22 strictly correlated electrons in a harmonic dot

In the continuous plane, 22 electrons have the angle-averaged density ρ of oscillator orbitals of unit length. By radial nodes and angular momentum, the occupations are 2 in (0, 0), 4 in (0, 1), 2 in (1, 0), 4 in (0, 2), 4 in (1, 1), 4 in (0, 3) and 2 in (2, 0). Pairs at distance d repel with w = 1/d. V is the least mean repulsion of any plan, a joint distribution of the 22 positions with density ρ.

Bounds on V and on integrals are rounded outwards (lower ones down, upper ones up), and percentages come from the printed numbers unless stated otherwise. The tangent's constant term is rounded down.

For a closed-form bound, project each position stereographically to a unit vector X in three dimensions, with r = 1.4 on the equator. Then 1/d = cc′/|X − X′| for c² = 2.8/(1.96 + r²). By its tangent in |X − X′|² near 1.45², 1/|X − X′| is at least 0.7064 + 0.328 X·X′. The pair sums are squares of Σc and ΣcX less self-terms, and a mean square is at least the squared mean. With ∫ρc ≥ 17.62, ∫ρc² ≤ 14.88 and |∫ρcX| ≥ 0.83, this gives V ≥ ½[0.7064(17.62² − 14.88) + 0.328(0.83² − 14.88)] ≥ 102.

Upper bounds. The mean number N(r) within r is 1, 2, … at r = 0.425, 0.621, 0.780, 0.918, 1.04, 1.16, 1.26, 1.36, 1.46, 1.55, 1.64, 1.73, 1.82, 1.91, 2.00, 2.10, 2.20, 2.32, 2.45, 2.60, 2.84. Cut ρ into 2200 thin annuli of equal weight, deal them into 100 equally likely configurations, optimize each one's angles and rotate it at random. Placing electrons at N(r) = t, 1 + t, 2 + t, … for 0 < t < 1 gives V ≤ 122.354, the zigzag t, 2 − t, 2 + t, 4 − t, 4 + t, … gives 122.287, and annealing the deal gives 122.170 (13 s).

Lower bounds. Suppose w ≥ g = u(r) + u(r′) + Σ_{l≤L} K_l(r, r′) cos lθ at all radii and mutual angles θ, where each kernel K_l is positive semidefinite. Summed over all pairs and self-pairs, its term is a sum of squared multipole moments, which average at least those of ρ (zero for l > 0). So V ≥ 21∫ρu + ½∬ρρK₀ − ½Σ∫ρK_l(r, r). A semidefinite program finds g in 22 radial splines, and interval arithmetic checks it everywhere, lowering it slightly where needed. Gaps to the best plan are relative to its repulsion:
L | unknowns | V ≥ | gap | time | g at r = r′ = 1.6
0 | 253 | 79.572 | 35% | 5 s | 0.312
1 | 506 | 103.236 | 15% | 8 s | 0.441 + 0.197 cos θ
2 | 759 | 112.961 | 7.5% | 9 s | 0.518 + 0.313 cos θ + 0.107 cos 2θ
3 | 1012 | 117.601 | 3.7% | 11 s | 0.571 + 0.394 cos θ + 0.174 cos 2θ + 0.064 cos 3θ
4 | 1265 | 119.922 | 1.8% | 11 s | 0.610 + 0.453 cos θ + 0.224 cos 2θ + 0.106 cos 3θ + 0.038 cos 4θ
6 | 1771 | 121.691 | 0.39% | 16 s | 0.658 + 0.533 cos θ + 0.289 cos 2θ + 0.161 cos 3θ + 0.085 cos 4θ + 0.039 cos 5θ + 0.014 cos 6θ
8 | 2277 | 122.051 | 0.097% | 26 s | 0.680 + 0.571 cos θ + 0.323 cos 2θ + 0.189 cos 3θ + 0.108 cos 4θ + 0.059 cos 5θ + 0.029 cos 6θ + 0.012 cos 7θ + 0.003 cos 8θ
12 | 3289 | 122.075 | 0.078% | 48 s | 0.684 + 0.577 cos θ + 0.328 cos 2θ + 0.194 cos 3θ + 0.113 cos 4θ + 0.062 cos 5θ + 0.032 cos 6θ + 0.014 cos 7θ + 0.005 cos 8θ + 0.001 cos 9θ
Terms of g under 0.0005 in size are left out.

So 122.075 ≤ V ≤ 122.170. What follows is uncertified. In the best plan, multipole fluctuations account for 5% of the unrounded gap (l = 1), 4% (l = 2), 3% (l = 3), 4% (l = 4), 4% (l = 5) and 2% (l = 7). The rest is any other l, w − g on the plan's pairs, and discretization.

The bound's derivative approximates the Kantorovich potential v = δV/δρ; a trap −v would balance the repulsion. The last three columns are averages over the best plan, for an electron at r and for the count within r:
r | N(r) | ρ | v − v(3.3) | r² × outward force | distance to nearest neighbour | count's variance
0.18 | 0.19 | 1.9 | 9.18 | 0.02 | 0.80 | 0.2
0.32 | 0.59 | 1.7 | 9.04 | 0.13 | 0.82 | 0.2
0.77 | 2.93 | 1.4 | 8.19 | 1.40 | 0.83 | 0.2
1.1 | 5.50 | 1.3 | 7.31 | 3.66 | 0.89 | 0.7
1.3 | 7.39 | 1.2 | 6.68 | 5.52 | 0.89 | 0.7
1.5 | 9.47 | 1.1 | 5.99 | 8.18 | 0.92 | 0.6
1.7 | 11.66 | 1.0 | 5.24 | 11.38 | 0.95 | 0.7
2 | 14.95 | 0.84 | 4.04 | 16.07 | 0.97 | 1.4
2.2 | 16.96 | 0.68 | 3.24 | 18.63 | 1.0 | 0.4
2.5 | 19.37 | 0.42 | 2.16 | 21.05 | 1.1 | 0.6
3 | 21.43 | 0.11 | 0.690 | 22.63 | 1.4 | 0.3
3.3 | 21.83 | 0.036 | 0 | 22.80 | 1.6 | 0.1

How closely the rounded series for g follow w at r = r′ = 1.6 (rounded and not yet lowered, they can slightly exceed it):
θ | w | L = 1 | L = 2 | L = 4 | L = 12
15° | 2.394 | 0.631 | 0.913 | 1.336 | 1.728
30° | 1.207 | 0.612 | 0.843 | 1.095 | 1.191
45° | 0.817 | 0.580 | 0.739 | 0.817 | 0.814
60° | 0.625 | 0.540 | 0.621 | 0.600 | 0.625
75° | 0.513 | 0.492 | 0.506 | 0.477 | 0.513
90° | 0.442 | 0.441 | 0.411 | 0.424 | 0.442
105° | 0.394 | 0.390 | 0.344 | 0.393 | 0.395
120° | 0.361 | 0.343 | 0.308 | 0.359 | 0.362
150° | 0.324 | 0.270 | 0.300 | 0.311 | 0.323
180° | 0.312 | 0.244 | 0.312 | 0.313 | 0.314

Each program's dual is a relaxed pair distribution. In any plan 22 + 2⟨Σ_{i<j} cos lθ⟩ is a mean square, but these distributions need to keep it nonnegative only for l ≤ L:
l | L = 1 | L = 2 | L = 4 | L = 12 | plan
1 | 0.1 | 0.2 | 0.1 | 0.2 | 0.2
2 | −431 | 0.3 | 0.8 | 0.4 | 0.3
3 | 83 | −417 | 2.0 | 2.3 | 1.5
4 | 457 | 98 | 1.9 | 5 | 5
5 | −75 | 59 | −356 | 1.8 | 1.8
6 | −385 | 420 | 123 | 4 | 4